Effective mass along ∇z from the ground state's density, in a tetragonal lattice with space group P422

In the infinite continuum, H = −∇² + (∇²√ρ)/√ρ has ground state √ρ, where

ρ = 1 − 0.15 C₁ + 0.15 C₂ + 0.6 C₃
C₁ = cos z
C₂ = cos x + cos y
C₃ = sin 2x sin y sin z − sin x sin 2y sin z

The coordinates are the phases of the reciprocal basis vectors, in which ∇² = ∂x² + ∂y² + 0.75∂z². For small k along ∇z the lowest band is φ|k|². Bound φ = m/m*, which is also a mean-field condensate's superfluid fraction at this density.

Bounds and percentage ranges are rounded outwards (lower limits down, upper ones up). Percentages come from the printed numbers.

For periodic u, the state √ρ exp(iκ(z + u)) has energy κ²J, where J = ⟨ρ|∇(z + u)|²⟩ is a mean over the cell. The best u is exact to order κ², so φ = min J/0.75. Subdividing the cell proves 0.05 ≤ ρ ≤ 1.95, so φ ≥ 0.05. By Cauchy–Schwarz, any conserved current also gives a lower bound. A uniform one gives φ ≥ 1/⟨1/ρ⟩ ≥ 0.81, and straight streamlines (Leggett) the mean of each line's harmonic mean, φ ≥ 0.87. At fixed z, ρ averages to 1 − 0.15 cos z, so the best u(z) gives the harmonic mean of that, φ ≤ 0.989.

Any u has a residual r = ∇·ρ∇(z + u), and correcting it would lower J by exactly ⟨r (−∇·ρ∇)⁻¹ r⟩. Replacing ρ there by its extremes puts the minimum between J − R/0.05 and J − R/1.95, where R = ⟨r (−∇²)⁻¹ r⟩. These 13 waves are needed, with −∇²f = tf:

wave | t | mean square
f₁ = sin z | 0.75 | 1/2
f₂ = sin 2x sin y cos z − sin x sin 2y cos z | 5.75 | 1/4
f₃ = cos x sin z + cos y sin z | 1.75 | 1/2
f₄ = sin 2z | 3 | 1/2
f₅ = sin 2x sin y − sin x sin 2y | 5 | 1/2
f₆ = cos x cos y sin 2z | 5 | 1/8
f₇ = cos 2x sin 2z + cos 2y sin 2z | 7 | 1/2
f₈ = sin 2x sin y cos 2z − sin x sin 2y cos 2z | 8 | 1/4
f₉ = sin 3x sin y cos z − sin x sin 3y cos z | 10.75 | 1/4
f₁₀ = cos 3x cos y sin 2z + cos x cos 3y sin 2z | 13 | 1/4
f₁₁ = cos 4x sin 2z + cos 4y sin 2z | 19 | 1/2
f₁₂ = cos 3x cos 3y sin 2z | 21 | 1/8
f₁₃ = cos 4x cos 2y sin 2z + cos 2x cos 4y sin 2z | 23 | 1/4

∇z·∇C₁ = −0.75 f₁, ∇z·∇C₂ = 0 and ∇z·∇C₃ = 0.75 f₂. So u = 0 has r = 0.1125 f₁ + 0.45 f₂ and R = 0.1125²×(1/2)/0.75 + 0.45²×(1/4)/5.75 ≈ 0.017242, giving 0.540 ≤ φ ≤ 0.989, which gains nothing from below. Next vary u in f₁ and f₂.

−∇·(C₁∇f₁) = (3/4) f₄
−∇·(C₂∇f₁) = (3/4) f₃
−∇·(C₃∇f₁) = −(3/4) f₈
−∇·(C₁∇f₂) = (5/2) f₅ + (13/4) f₈
−∇·(C₂∇f₂) = (31/8) f₉
−∇·(C₃∇f₂) = (3/8) f₄ − (5/8) f₆ − (7/16) f₇ + (13/8) f₁₀ − (19/16) f₁₁ − (21/8) f₁₂ + (23/16) f₁₃

With coefficients c₁ and c₂, J = 0.75 − 0.1125 c₁ − 0.225 c₂ + 0.375 c₁² + 1.4375 c₂². Near its minimum, u = 0.15 f₁ + 0.08 f₂ has J ≈ 0.7328 and
r = −0.01 f₂ − 0.016875 f₃ − 0.001125 f₄ + 0.03 f₅ + 0.03 f₆ + 0.021 f₇ + 0.1065 f₈ − 0.0465 f₉ − 0.078 f₁₀ + 0.057 f₁₁ + 0.126 f₁₂ − 0.069 f₁₃.
Then R ≈ 0.000983 (its largest parts being 36% from f₈, 12% from f₁₀ and 9.6% from f₁₂), so 0.950 ≤ φ ≤ 0.977. The best u has the symmetry of ∇z·∇ρ, and all such waves up to a cutoff give:

symmetrized waves in u | J/0.75 ≤ | φ ≥ | φ ≤ | width/(1 − φ) | time
10 with t ≤ 5.75 | 0.977 | 0.955 | 0.977 | 90% | 1 ms
22 with t ≤ 10.75 | 0.9762 | 0.9658 | 0.9759 | 41% | 1 ms
49 with t ≤ 18.75 | 0.9760 | 0.9687 | 0.9758 | 29% | 1 ms
109 with t ≤ 31.75 | 0.97552 | 0.97463 | 0.97549 | 3.5% | 3 ms
242 with t ≤ 53 | 0.97546 | 0.97526 | 0.97545 | 0.77% | 6 ms
447 with t ≤ 81.75 | 0.975441 | 0.975392 | 0.975440 | 0.20% | 13 ms

So 1.025178 ≤ m*/m ≤ 1.025229. The table's percentages take 1 − φ as 0.02456. Second order in ρ − 1 gives 1 − 0.017242/0.75, which is provably too high, by 6.3% to 6.6% of 1 − φ. Along ∇x, φ lies in [0.9404, 0.9437], so that direction is heavier.

Changing the modulation gives:

ρ | second order | certified φ
1 − 0.075 C₁ + 0.075 C₂ + 0.3 C₃ | 0.9943 | [0.9941, 0.9942]
1 + 0.15 C₂ + 0.6 C₃ | 0.9883 | [0.9873, 0.9875]
1 − 0.15 C₁ + 0.6 C₃ | 0.9770 | [0.9756, 0.9757]
1 − 0.15 C₁ + 0.15 C₂ | 0.9888 | [0.9885, 0.9886]